Order of two Bloch levels at Γ in a face-centred cubic lattice with space group Fm3̄

A particle in the infinite continuum has H = −∇² + V, with

V = −3 C₁ − 0.2 C₂
C₁ = cos x cos y cos z
C₂ = cos(4x + 2z) + cos(4x − 2z) + cyclic

Lengths are in units of a/2π and energies of (2πħ/a)²/2m, for a cube of side a. Reciprocal vectors G = (h, j, l) have integer entries that are all even or all odd, and |G|² = h² + j² + l².

At Bloch vector k = (0, 0, 0), sector A is even under (x, y, z) → (−z, x, −y), and odd under (−x, y, z). Sector B is even under (−x, y, z) and (x, y, −z), and odd under (x, −y, z). Bound their lowest levels, E_A and E_B, and Δ = E_B − E_A. “+ cyclic” adds the two images, under x → y → z → x, of all the terms before it in its sum.

Bounds are rounded outwards (lower ones down, upper ones up), and each term in a sum's upper bound is rounded up. Percentages, and bounds on Δ for this V, come from the printed numbers.

Term by term, V ≥ v = −(3×1 + 0.2×6) = −4.2.

Sector A has symmetrized waves of kinetic energy 3, 11, 12, …, of which six are needed.

function | kinetic energy t | mean square
f₁ = sin x sin y sin z | 3 | 1/8
f₂ = sin 3x sin y sin z + cyclic | 11 | 3/8
f₃ = sin 2x sin 2y sin 2z | 12 | 1/8
f₄ = sin 3x sin 3y sin z + cyclic | 19 | 3/8
f₅ = sin 5x sin y sin z + cyclic | 27 | 3/8
f₆ = sin 5x sin y sin 3z + cyclic | 35 | 3/8

C₁f₁ = (1/8) f₃
C₂f₁ = (1/2) f₂ − (1/2) f₄ − (1/2) f₅ + (1/2) f₆
Vf₁ = −0.1 f₂ − 0.375 f₃ + 0.1 f₄ + 0.1 f₅ − 0.1 f₆

So f₁ has energy θ = 3, and squared couplings (after normalization) w₂ = 0.1²×3 = 0.03, w₃ = 0.375² = 0.140625, w₄ = 0.1²×3 = 0.03, w₅ = 0.1²×3 = 0.03 and w₆ = 0.1²×3 = 0.03. W = V − v is nonnegative with mean 4.2 in f₁, so Cauchy–Schwarz gives W ≥ |Wf₁⟩⟨Wf₁|/⟨f₁, Wf₁⟩ (Aronszajn). This rank-one term lifts the lowest level of −∇² + v from −1.2 to at least E, for any E between that and the next level, 6.8, at which Σ w/(t + v − E) ≤ 4.2²/(E + 1.2) − 4.2. At E = 2.958 the left side is 0.03/3.842 + 0.140625/4.842 + 0.03/11.842 + 0.03/19.842 + 0.03/27.842 ≤ 0.0079 + 0.0291 + 0.0026 + 0.0016 + 0.0011 = 0.0423 and the right is at least 0.0424, so E_A ≥ 2.958. V averages 0 in f₃, so f₁ + u f₃ has energy (3 − 0.75 u + 12 u²)/(1 + u²), and u = 0.042 gives E_A ≤ 2.985.

Sector B starts at t = 3, 4, 8, …, of which 17 are needed.

function | t | mean square
g₁ = cos x sin y cos z | 3 | 1/8
g₂ = sin 2y | 4 | 1/2
g₃ = cos 2x sin 2y | 8 | 1/4
g₄ = sin 2y cos 2z | 8 | 1/4
g₅ = cos 3x sin y cos z | 11 | 1/8
g₆ = cos x sin 3y cos z | 11 | 1/8
g₇ = cos x sin y cos 3z | 11 | 1/8
g₈ = cos 2x sin 2y cos 2z | 12 | 1/8
g₉ = cos 3x sin 3y cos z | 19 | 1/8
g₁₀ = cos 3x sin y cos 3z | 19 | 1/8
g₁₁ = cos x sin 3y cos 3z | 19 | 1/8
g₁₂ = cos 5x sin y cos z | 27 | 1/8
g₁₃ = cos x sin 5y cos z | 27 | 1/8
g₁₄ = cos x sin y cos 5z | 27 | 1/8
g₁₅ = cos 5x sin y cos 3z | 35 | 1/8
g₁₆ = cos 3x sin 5y cos z | 35 | 1/8
g₁₇ = cos x sin 3y cos 5z | 35 | 1/8

C₁g₁ = (1/8) g₂ + (1/8) g₃ + (1/8) g₄ + (1/8) g₈
C₂g₁ = (1/2) g₅ − (1/2) g₆ − (1/2) g₇ − (1/2) g₉ + (1/2) g₁₀ + (1/2) g₁₁ + (1/2) g₁₂ + (1/2) g₁₃ − (1/2) g₁₄ + (1/2) g₁₅ + (1/2) g₁₆ + (1/2) g₁₇
Vg₁ = −0.375 g₂ − 0.375 g₃ − 0.375 g₄ − 0.1 g₅ + 0.1 g₆ + 0.1 g₇ − 0.375 g₈ + 0.1 g₉ − 0.1 g₁₀ − 0.1 g₁₁ − 0.1 g₁₂ − 0.1 g₁₃ + 0.1 g₁₄ − 0.1 g₁₅ − 0.1 g₁₆ − 0.1 g₁₇

Here θ = 3, and w₂ = 0.375²×4 = 0.5625, w₃ = 0.375²×2 = 0.28125, w₄ = 0.375²×2 = 0.28125, w₅ = 0.1² = 0.01, w₆ = 0.1² = 0.01, w₇ = 0.1² = 0.01, w₈ = 0.375² = 0.140625, w₉ = 0.1² = 0.01, w₁₀ = 0.1² = 0.01, w₁₁ = 0.1² = 0.01, w₁₂ = 0.1² = 0.01, w₁₃ = 0.1² = 0.01, w₁₄ = 0.1² = 0.01, w₁₅ = 0.1² = 0.01, w₁₆ = 0.1² = 0.01 and w₁₇ = 0.1² = 0.01. Now W has mean 4.2, and E = −0.25 lies between −1.2 and −0.2. The sum is 0.5625/0.05 + 0.5625/4.05 + 0.03/7.05 + 0.140625/8.05 + 0.03/15.05 + 0.03/23.05 + 0.03/31.05 ≤ 11.250 + 0.139 + 0.005 + 0.018 + 0.002 + 0.002 + 0.001 = 11.417, against 4.2²/0.95 − 4.2 ≥ 14.368, so E_B ≥ −0.25. V averages 0 in g₂, so g₁ + u g₂ has energy (3 − 3 u + 16 u²)/(1 + 4 u²), and u = 0.27 gives E_B ≤ 2.60.

So far −3.235 ≤ Δ ≤ −0.358, which already puts B lower. Now let P project on a sector's n functions of least kinetic energy, listed above or not. Ritz's upper bound ignores the rest. Schur's lower bound keeps the couplings to them, but lowers V to −4.2 among them. Aronszajn's lowers W = V + 4.2 ≥ 0 to WP(PWP)⁻¹PW, and also bounds the second level, which Temple's inequality needs.

sector | n | Ritz (upper) | Schur | Aronszajn | Temple | (upper − best lower)/splitting | time
A | 1 | 3.000 | 2.958 | 2.958 | 2.931 | 8.7% | 6 ms
A | 3 | 2.9796 | 2.9752 | 2.9752 | 2.9693 | 0.91% | 6 ms
A | 7 | 2.9771 | 2.9759 | 2.9759 | 2.9732 | 0.25% | 4 ms
A | 17 | 2.97612418 | 2.97612386 | 2.97612386 | 2.97612184 | 6.7×10⁻⁵% | 6 ms
B | 1 | 3.00 | −0.38 | −0.25 | no bound | 676% | 5 ms
B | 4 | 2.528 | 2.471 | 2.473 | 2.329 | 11% | 5 ms
B | 9 | 2.4998 | 2.4940 | 2.4941 | 2.4435 | 1.2% | 7 ms
B | 23 | 2.4962 | 2.4949 | 2.4949 | 2.4767 | 0.27% | 9 ms
B | 52 | 2.4950889 | 2.4950820 | 2.4950821 | 2.4949079 | 0.0014% | 15 ms

Hence −0.48104208 ≤ Δ ≤ −0.48103496, and B is lower. Among all the levels at this k (uncertified), E_A is band 9 and E_B is shared by bands 3 to 5.

First-order perturbation theory gives Δ = 0, missing the splitting. Second order gives 3 − 0.03/8 − 0.140625/9 − 0.03/16 − 0.03/24 − 0.03/32 ≈ 2.97656 for A, which is provably too high, by about 0.091% of |Δ|. For B it gives 3 − 0.5625/1 − 0.5625/5 − 0.03/8 − 0.140625/9 − 0.03/16 − 0.03/24 − 0.03/32 ≈ 2.30156, which is provably too low, by about 40% of |Δ|.

By Hellmann–Feynman, ⟨C⟩ is a level's slope in that term's amplitude. Every term has mean 0 in f₁ and g₁. The means in the converged states are uncertified, and the last column is proved.

term | mean in state A | in state B | Δ without the term
C₁ | 0.01 | 0.27 | [−0.000265, −0.000264]
C₂ | 0.08 | −0.03 | [−0.503, −0.502]